Grand potential of free fermions on the PtS net at T = 1

The infinite PtS net has sites A, B, C and D in each cell (r₁,r₂,r₃). The bonds are A–B, A–B(−1,0,0), A–D(0,0,−1), A–D(−1,0,−1), B–C, B–C(0,−1,0), C–D, C–D(0,1,0) and their translates, where a bare letter means cell 0. Spinless fermions hop with the one-particle matrix h, whose elements are −1 on every bond, with site energies 0 on A, C and 2 on B, D measured from the chemical potential. With Boltzmann's constant 1, bound W = 1/2 − T ln 2 − Ω, where Ω is the grand potential per site.

Bounds are rounded outwards (lower ones down, upper ones up), and the gaps between them come from the printed numbers. The factor by which the site weights grow is rounded up to a multiple of 1/2.

Over h's eigenvalues ε, Ω = ⟨ε⟩/2 − T⟨ln 2cosh(ε/2T)⟩. So W is the mean of g(x) = ln cosh((1/2)√x) over the spectrum of x = h². As a sum of T ln(1 + x/ν²) over Matsubara frequencies ν, g has derivatives of alternating sign. The absolute entries of h map the site weights (3, 4, 3, 4) to (16, 20, 16, 20), at most 11/2 times as much, so x ≤ 121/4.

Summing the squares in a row of hᵏ gives the diagonal of h²ᵏ.
At A and C, h²: 4×1² = 4; h⁴: 4² + 6×2² + 8×1² = 48; h⁶: 4×12² + 8² + 2×4² + 16×2² + 16×1² = 752; h⁸: 48² + 4×40² + 2×28² + 8×16² + 8×8² + 22×4² + 28×2² + 8×1² = 13304.
At B and D, h²: 2² + 4×1² = 8; h⁴: 8² + 6×2² + 8×1² = 96; h⁶: 24² + 4×12² + 2×8² + 8×4² + 8×2² + 16×1² = 1456; h⁸: 96² + 2×44² + 4×40² + 8×24² + 8×8² + 22×4² + 28×2² + 8×1² = 25080.

For k = 0, 1, …, the moments mₖ = ⟨xᵏ⟩ begin 1, 6, 72, 1104, 19192, 358736, 7046496, 143789568. The means of (121/4 − x)xᵏ begin 97/4, 219/2, 1074, 14204, 221822, 3805268.

A Gauss, Radau or Lobatto rule replaces the spectrum by a few weighted nodes with the same moments up to order K, fixing none, one or both ends of x's range as nodes. The others are the roots of a polynomial that is orthogonal under the weight which vanishes at those ends. The rule integrates a Hermite interpolant of g, whose remainder has one sign, so rules with a node at 0 give lower bounds and the others upper bounds.
K = 1: Lobatto gives (97/121) g(0) + (24/121) g(121/4), so W ≥ 0.408.
   Gauss gives g(6), so W ≤ 0.615.
K = 2: Radau gives (1/2) g(0) + (1/2) g(12), so W ≥ 0.534.
   Radau gives 0.9423 g(438/97) + (576/9985) g(121/4) ≈ 0.4543 + 0.1189, so W ≤ 0.574.
K = 3: Lobatto gives 0.4326 g(0) + 0.54614 g(716/73) + 0.02127 g(121/4) ≈ 0 + 0.5000 + 0.0438, so W ≥ 0.5438.
   Gauss, from the roots of 3x² − 56x + 120, gives 0.74282 g((28 − 2√106)/3) + 0.25718 g((28 + 2√106)/3) ≈ 0.2090 + 0.3438, so W ≤ 0.5528.
K = 4: Radau, from the roots of 30x² − 743x + 3396, gives (183/566) g(0) + 0.52611 g(6.0472) + 0.15057 g(18.719) ≈ 0 + 0.3254 + 0.2233, so W ≥ 0.5487.
   Radau, from the roots of 56217x² − 907376x + 1607448, gives 0.6822 g(2.026) + 0.30952 g(14.115) + 0.008235 g(121/4) ≈ 0.1599 + 0.3740 + 0.0170, so W ≤ 0.5509.
K = 5: Lobatto, from the roots of 401862x² − 9034413x + 36483212, gives 0.2963 g(0) + 0.515260 g(5.27682) + 0.1853471 g(17.20456) + 0.0030495 g(121/4) ≈ 0 + 0.284025 + 0.258827 + 0.006285, so W ≥ 0.54913.
   Gauss, from the roots of 1647x³ − 50226x² + 362566x − 377412, gives 0.539033 g(1.24782) + 0.35908 g(9.1270) + 0.101889 g(20.1206) ≈ 0.080038 + 0.310603 + 0.159034, so W ≤ 0.54968.

Gaps are relative to the last row's midpoint, W ≈ 0.549, and K = 9 is skipped.
K | W ≥ | W ≤ | gap/W
6 | 0.54933 | 0.54950 | 0.031%
7 | 0.549363 | 0.549400 | 0.0067%
8 | 0.549379 | 0.549390 | 0.0020%
10 | 0.54938261 | 0.54938347 | 0.00016%
11 | 0.54938281 | 0.54938307 | 4.7×10⁻⁵%
These rules and 14 exact moments took 0.5 s. The high-temperature series begins 3/4 − 3/8 + 23/60 − 40783/80640 ≈ 0.2526, with growing terms from the second on. At K = 8, knowing only x ≤ 121/2 gives W ≤ 0.549395, and having no ceiling W ≤ 0.549400, which multiply the gap by 1.5 and 1.9.

Now reverse the hopping's sign on the bond B–C and its translates.
At A, h²: 4×1² = 4; h⁴: 4² + 6×2² + 8×1² = 48; h⁶: 4×12² + 8² + 2×4² + 12×2² + 16×1² = 736.
At B and D, h²: 2² + 4×1² = 8; h⁴: 8² + 5×2² + 8×1² = 92; h⁶: 24² + 2×12² + 2×10² + 8² + 8×4² + 4×2² + 16×1² = 1288.
At C, h²: 4×1² = 4; h⁴: 4² + 4×2² + 8×1² = 40; h⁶: 4×10² + 8² + 12×2² + 16×1² = 528.
The moments become 1, 6, 68, 960, 15144, 253936, …, first differing at m₂. With the same K for both models, it takes K = 4 to prove that this lowers Ω, by W ≥ 0.5541 against the old bound, W ≤ 0.5509.